10 repelling beads joined by 10 springs

Classical beads a to j move in three dimensions. Each of the springs ab, bc, bj, cd, ce, ef, fg, fh, hi, hj has the energy r²/2, and each of the 45 pairs of beads adds 1/r², r being their distance. Springs can cross. Enclose the lowest energy E₀.

Bounds are rounded outwards (lower ones down, upper ones up), the best c down, and energies in other dimensions up. Gaps come from the printed bounds.

For any w > 0, 1/r² ≥ m(w) − wr²/2 with m = √(2w), and equality at w = 2/r⁴. Giving each pair a weight w leaves Σ m(w) plus a quadratic form in the positions, with the matrix Ω = L − L(w), where L is the springs' graph Laplacian and L(w) that of the weights. So Ω ⪰ 0 proves E₀ ≥ Σ m(w).

Equal weights. The degrees are 1, 3, 3, 1, 2, 3, 1, 3, 1, 2, and det(λ − L) = λ(λ² − 3λ + 1)(λ² − 5λ + 3)(λ² − 5λ + 5)(λ³ − 7λ² + 11λ − 4). Its lowest nonzero root, 0.38197, must cover the eigenvalue 10w of L(w), so w = 0.03819 (rounded down) and E₀ ≥ 12.43.

Paths. There are 10, 14, 13, 6, 2 pairs at graph distances D = 1, 2, 3, 4, 5. Try w = c/D⁴. By Cauchy–Schwarz a pair's r² is at most D times the sum of r² along a shortest path, so it loads each spring there by c/D³, shared equally among such paths. The loads, divided by c, are
bc fh: 1 + 4/8 + (9/2)/27 + 2/64 + 1/125 = 1.7059
bj ce ef hj: 1 + 3/8 + (9/2)/27 + 3/64 + 1/125 = 1.5965
ab cd fg hi: 1 + 2/8 + 3/27 + 2/64 + 1/125 = 1.4004
Loads up to 1 keep Ω ⪰ 0, so c ≈ 0.5862. The unrounded c gives m ≈ 1.0828, 0.2707, 0.1203, 0.0677, 0.0433 and E₀ ≥ 16.67. Testing Ω directly allows c = 0.705, for 18.28.

Free weights. E is convex in the Gram matrix of the beads, so its minimum in 9 dimensions is easy to find, and its unrounded distances give the best w, here rounded down.
pairs | D | r | w | m
ab cd fg hi | 1 | 1.310 | 0.678 | 1.16447
bc fh | 1 | 1.443 | 0.461 | 0.96021
bj ce ef hj | 1 | 1.387 | 0.54 | 1.03923
ac bd fi gh | 2 | 2.495 | 0.0516 | 0.32125
aj de eg ij | 2 | 2.340 | 0.0666 | 0.36497
be cj eh fj | 2 | 2.315 | 0.0696 | 0.37310
bh cf | 2 | 2.611 | 0.043 | 0.29326
ad gi | 3 | 3.124 | 0.0209 | 0.20445
ae dj ei gj | 3 | 3.594 | 0.0119 | 0.15427
ah bi cg df | 3 | 3.713 | 0.0105 | 0.14491
bf ch | 3 | 2.983 | 0.0252 | 0.22450
ej | 3 | 2.381 | 0.0622 | 0.35270
af bg ci dh | 4 | 4.277 | 0.00597 | 0.10927
ai dg | 4 | 4.621 | 0.00438 | 0.09359
ag di | 5 | 5.578 | 0.00206 | 0.06419
Ω has the diagonal 0.148, 1.115, 1.115, 0.148, 0.562, 1.115, 0.148, 1.115, 0.148, 0.562, and exact elimination finds only the positive pivots 0.148, 0.415, 0.658, 0.04, 0.165, 0.265, 0.03, 0.02, 0.002. So E₀ ≥ 18.7189. Weights of 14 digits (<0.01 s) give 18.728643, and with the best of 150 descents in 3D,
18.728643 ≤ E₀ ≤ 18.728644.

Relative to the upper bound, the gap is 34% with equal weights, 11% with paths, 2.4% with the best c and under 0.0001% with free weights. The relaxed optimum spans 2 dimensions (numerically), with Σx² = 28.2, 14.7 along its principal axes. In a ground state the form ½ Σ Ω_ij x_i·x_j of the 14-digit weights can't exceed their gap, 1×10⁻⁶. Past its lowest 3, the eigenvalues of that Ω exceed 0.034, so the squared distances from a plane sum to at most 6×10⁻⁵. In 1D the best found is 33.032.